Counting the bound states of the well e^(−r) − e^(−2r)

In the continuum in three dimensions, H = −∇² + V(r) (ħ = 1, mass ½), with V(r) = −100(e^(−r) − e^(−2r)). For E = 0, −6 and −13, limit the number N(ℓ) of levels below E with angular momentum ℓ, and the total Σ(2ℓ + 1)N(ℓ).

Limits and their constants are rounded outwards to the digits shown (lower ones down, upper ones up), before being turned into whole counts. The tables' limits and the percentages come from the printed numbers.

In t = ln r, N(ℓ) counts the levels of −d²/dt² − q below −λ², where λ = ℓ + ½ and q = r²(E − V). At E = 0, q = 100r²(1 − e^(−r))e^(−r), which peaks at r ≈ 2.3. As q ≤ 47.74 ≤ 7.5², only ℓ ≤ 6 can count (Hardy). Each nodal interval needs its own share of ∫q₊^p dt, where q₊ = max(q, 0) (Bargmann for p = 1, otherwise Glaser–Martin–Grosse–Thirring):
∫q₊ dt = 75, times 1/2, gives N ≤ 37.50/λ
∫q₊² dt = 540625/216 ≈ 2502.9, times 3/16, gives N ≤ 469.3/λ³
∫q₊⁴ dt ≈ 4010200, times 945/8192, gives N ≤ 462700/λ⁷
Solvable wells in t, with y ∝ r^b, give both limits. Pöschl and Teller's c + Ay/(1 + y)² has ⌈(√(A + b²/4) − 2√(λ² − c))/b − ½⌉ levels. A negative count means none. Interval arithmetic proves:
(a) Aimed at ℓ = 4, y = (r/2.2)² allows q ≥ −19.69 + 268y/(1 + y)², so N ≥ ⌈7.700 − √(λ² + 19.69)⌉.
(b) Aimed at ℓ = 0, y = (r/1.9)^(5/2) allows q ≥ −2.72 + 180y/(1 + y)², so N ≥ ⌈4.889 − 4√(λ² + 2.72)/5⌉.
(c) Aimed at ℓ = 4, y = (r/2.2)^(5/2) allows q ≤ 3.95 + 180y/(1 + y)², so N ≤ ⌈4.890 − 4√(λ² − 3.95)/5⌉ for λ² > 3.95.
(d) Aimed at ℓ = 0, y = (r/2.1)^(5/2) allows q ≤ 232y/(1 + y)², so N ≤ ⌈5.614 − 4λ/5⌉.
The table has the three integral limits that depend on λ, which are to be rounded down, and the lettered ones, which are to be rounded up. Then come the range that all the limits prove, and the true N from a validated node count.
ℓ | p=1 | p=2 | p=4 | (a) | (b) | (c) | (d) | proved | N
0 | 75.0 | 3760 | 59300000 | 3.23 | 3.51 | none | 5.22 | 4–6 | 5
1 | 25.0 | 140 | 27100 | 3.01 | 3.10 | none | 4.42 | 4–5 | 4
2 | 15.0 | 30.1 | 759 | 2.60 | 2.49 | 3.68 | 3.62 | 3–4 | 4
3 | 10.8 | 10.95 | 71.92 | 2.04 | 1.79 | 2.59 | 2.82 | 3 | 3
4 | 8.34 | 5.16 | 12.4 | 1.38 | 1.05 | 1.67 | 2.02 | 2 | 2
5 | 6.82 | 2.83 | 3.04 | 0.63 | 0.29 | 0.79 | 1.22 | 1 | 1
6 | 5.77 | 1.71 | 0.95 | −0.18 | −0.48 | −0.06 | 0.42 | 0 | 0
The total, 87, is bracketed by 4 + 12 + 15 + 21 + 18 + 11 = 81 and 6 + 15 + 20 + 21 + 18 + 11 = 91. For ℓ ≤ 6, Bargmann alone allows 498, and all the integrals 362. Numerically, as λ rises from ½, N drops at λ ≈ 1.0573, 2.5519, 3.8952, 5.1506 and 6.3464. These have Σλ ≈ 19.0014 and Σλ³ ≈ 469.152, which are 51% and 99.97% of their Lieb–Thirring limits, 37.50 and 469.3.

At E = −6, q = 2r²(−3 + 50e^(−r) − 50e^(−2r)), which peaks at r ≈ 1.6 and vanishes at 0.0663 and 2.75. As q ≤ 25.92 ≤ 5.5², only ℓ ≤ 4 can count. The integrals are about 29.008, 534.19 and 255060, so N ≤ 14.51/λ, 100.2/λ³ and 29430/λ⁷.
Morse's c + A(2y − y²) has ⌈(√A − √(λ² − c))/|b| − ½⌉ levels.
(a) Aimed at ℓ = 3, y = r/1.6 allows q ≥ −30.04 + 55(2y − y²), so N ≥ ⌈6.916 − √(λ² + 30.04)⌉.
(b) Aimed at ℓ = 0, y = (r/1.7)^(3/2) allows q ≥ −4.14 + 29(2y − y²), so N ≥ ⌈3.090 − 2√(λ² + 4.14)/3⌉.
(c) Aimed at ℓ = 3, y = (r/1.5)⁴ allows q ≤ 5.36 + 96y/(1 + y)², so N ≤ ⌈2.000 − √(λ² − 5.36)/2⌉ for λ² > 5.36.
(d) Aimed at ℓ = 0, y = (r/1.4)³ allows q ≤ 0.04 + 120y/(1 + y)², so N ≤ ⌈3.186 − 2√(λ² − 0.04)/3⌉.
ℓ | p=1 | p=2 | p=4 | (a) | (b) | (c) | (d) | proved | N
0 | 29.1 | 802 | 3770000 | 1.41 | 1.69 | none | 2.89 | 2–3 | 2
1 | 9.68 | 29.7 | 1730 | 1.23 | 1.40 | none | 2.20 | 2–3 | 2
2 | 5.81 | 6.42 | 48.3 | 0.89 | 0.94 | 1.53 | 1.53 | 1–2 | 2
3 | 4.15 | 2.34 | 4.58 | 0.41 | 0.39 | 0.69 | 0.86 | 1 | 1
4 | 3.23 | 1.10 | 0.79 | −0.18 | −0.21 | 0.08 | 0.19 | 0 | 0
The total, 25, is bracketed by 2 + 6 + 5 + 7 = 20 and 3 + 9 + 10 + 7 = 29.

At E = −13, q = r²(−13 + 100e^(−r) − 100e^(−2r)), which peaks at r ≈ 1.2 and vanishes at 0.167 and 1.87. As q ≤ 11.64 ≤ 3.5², only ℓ ≤ 2 can count. The integrals are about 10.90402, 90.392 and 8675.1, so N ≤ 5.453/λ, 16.95/λ³ and 1001/λ⁷.
(a) Aimed at ℓ = 0, y = (r/1.3)² allows q ≥ −0.59 + 11(2y − y²), so N ≥ ⌈1.158 − √(λ² + 0.59)/2⌉.
(b) Aimed at ℓ = 2, y = (r/1.2)⁴ allows q ≤ 2.36 + 38y/(1 + y)², so N ≤ ⌈1.121 − √(λ² − 2.36)/2⌉ for λ² > 2.36.
(c) Aimed at ℓ = 0, y = r⁴ allows q ≤ 72y/(1 + y)², so N ≤ ⌈1.680 − λ/2⌉.
ℓ | p=1 | p=2 | p=4 | (a) | (b) | (c) | proved | N
0 | 10.91 | 136 | 129000 | 0.69 | none | 1.43 | 1–2 | 1
1 | 3.64 | 5.03 | 58.6 | 0.31 | none | 0.93 | 1 | 1
2 | 2.19 | 1.09 | 1.65 | −0.15 | 0.14 | 0.43 | 0–1 | 0
The total, 4, is bracketed by 1 + 3 = 4 and 2 + 3 + 5 = 10.